Certifying the spin gap of a C₁₂H₁₂ anion with one square in the Hubbard model

The neutral parent is C₁₂H₁₂, with the SMILES C=CC(C=C)=CC1=C(C=C)C=C1. Its 12 carbons, numbered in that order, have one π orbital each, and the 12 bonds are 1–2–3–4–5, 6–7–8–9–10, 11–12, 3–6, 7–12 and 8–11. The Hamiltonian is H = −t Σ hᵢⱼ + U Σ nᵢ↑nᵢ↓, where hᵢⱼ = Σσ (c†ᵢσ cⱼσ + h.c.) hops along a bond. Here t = 1 and U = 3, so energies are in units of t.

For 13 π electrons in this finite lattice model, E(S) is the lowest energy with total spin S. Which spin lies lowest, and by how much?

Bounds are rounded outwards (lower ones down, upper ones up). Gaps and percentages come from the rounded numbers.

The Hückel levels are ±2.334, ±1.902, ±1.176, ±1, ±0.742 and 0 (twice), so 13 free electrons leave an open shell, with three in the two orbitals at 0. That level is spanned by |1⟩ − |3⟩ + |5⟩ + |7⟩ − |11⟩ and |8⟩ − |10⟩ − |12⟩, which share no atom. The table has the first four of the six possible spins.

S | multiplets | free electrons | E(S) ≤ (Lanczos vector)
1/2 | 339,768 | −14.31 | −5.890
3/2 | 283,140 | −13.57 | −5.433
5/2 | 94,380 | −11.82 | −4.404
7/2 | 13,728 | −9.65 | −3.329

The trial states suggest Δ = E(3/2) − E(1/2) ≈ 0.457, but a positive lower bound on Δ needs a lower bound on E(3/2) above −5.890. We minimize ⟨H⟩ over moments for which ⟨A†B⟩ is a positive semidefinite matrix, and verify the dual solution in interval arithmetic. The sector enters as ⟨A†Z⟩ = 0 for Z = Σnᵢ − 13 and the total Sᶻ − S and S⁺, which annihilate a multiplet's top state. Moments are averaged over the symmetry (1↔5, 2↔4). Rung 0 draws A and B from 1, cᵢσ, nᵢ, nᵢ↑nᵢ↓, cᵢ↑cᵢ↓ and the spins Sᵢ, and each later rung adds a family, all together with adjoints, spin-rotated images and i ↔ j.

rung | added | moments | seconds | E(1/2) ≥ | E(3/2) ≥ | Δ ≥ | Δ ≤
0 | – | 648 and 648 | 1.6 | −11.309 | −10.567 | −4.677 | 5.876
1 | nᵢ↓cᵢ↑ on the 12 atoms | 932 and 932 | 2.3 | −6.938 | −6.480 | −0.590 | 1.505
2 | Sᶻᵢcⱼ↑ + S⁻ᵢcⱼ↓ on the 12 bonds | 1997 and 1997 | 10 | −6.408 | −5.895 | −0.005 | 0.975
3 | Sᶻᵢcₖ↑ + S⁻ᵢcₖ↓ on the 13 pairs i, k two bonds apart | 3900 and 3900 | 52 | −6.240 | −5.795 | 0.095 | 0.807

Rung 3 is the first to prove Δ > 0, and the last bracket is 156% as wide as the expected gap. For the other spins, rung 1 without the condition on S⁺ gives E(S) ≥ −5.534 for all S ≥ 5/2. So the ground state is a doublet, and these bounds put every other spin at least 0.095 higher. The differences of each rung's two lower bounds, 0.458, 0.513 and 0.445 from rung 1 on, are only estimates. At rung 2, a rotation-invariant mixture with only ⟨S²⟩ ≥ 15/4 has 1010 moments and gives E(3/2) ≥ −6.477, a loss of 0.582. Keeping Sᶻ = 3/2 but dropping the condition on S⁺ gives −5.895, with no loss at these digits.

Some uncertified moments at rung 3, beside the symmetry-averaged trial states', are:

moment | S = 1/2, optimum | S = 1/2, trial | S = 3/2, optimum | S = 3/2, trial
⟨Sᶻ₁⟩ | 0.056 | 0.018 | 0.174 | 0.178
⟨Sᶻ₂⟩ | −0.007 | −0.006 | 0.007 | −0.038
⟨Sᶻ₃⟩ | 0.029 | 0.009 | 0.091 | 0.118
⟨Sᶻ₆⟩ | 0.013 | 0.026 | 0.134 | 0.140
⟨Sᶻ₇⟩ | 0.020 | −0.035 | 0.104 | 0.104
⟨Sᶻ₈⟩ | 0.092 | 0.212 | 0.148 | 0.186
⟨Sᶻ₉⟩ | −0.022 | −0.087 | −0.006 | −0.068
⟨Sᶻ₁₀⟩ | 0.136 | 0.213 | 0.239 | 0.237
⟨h₁₂⟩ | 1.375 | 1.445 | 1.260 | 1.327
⟨h₂₃⟩ | 0.913 | 0.859 | 0.948 | 0.911
⟨h₃₆⟩ | 1.028 | 1.068 | 0.928 | 0.934
⟨h₆₇⟩ | 1.168 | 1.199 | 1.017 | 1.024
⟨h₇₈⟩ | 0.708 | 0.720 | 0.707 | 0.728
⟨h₇,₁₂⟩ | 0.789 | 0.727 | 0.872 | 0.909
⟨h₈₉⟩ | 1.044 | 0.944 | 1.049 | 1.009
⟨h₈,₁₁⟩ | 0.866 | 0.810 | 0.834 | 0.765
electrons per orbital at −1.000 | 1.847 | 1.847 | 1.825 | 1.807
electrons per orbital at −0.742 | 1.855 | 1.840 | 1.764 | 1.868
electrons per orbital at 0.000 | 1.325 | 1.420 | 1.088 | 1.025
electrons per orbital at 0.742 | 0.304 | 0.235 | 0.747 | 0.978
electrons per orbital at 1.000 | 0.207 | 0.190 | 0.279 | 0.210

For other values of U the first rungs give these lower bounds on Δ.

U | E(1/2) ≤ | E(3/2) ≤ | difference | rung 1 | rung 2
1 | −11.072 | −10.464 | 0.608 | 0.375 | 0.514
2 | −8.282 | −7.763 | 0.519 | −0.143 | 0.243
4 | −3.825 | −3.416 | 0.409 | −0.929 | −0.206
8 | 2.520 | 2.791 | 0.271 | −1.596 | −0.608
16 | 12.085 | 12.205 | 0.120 | −1.918 | −0.798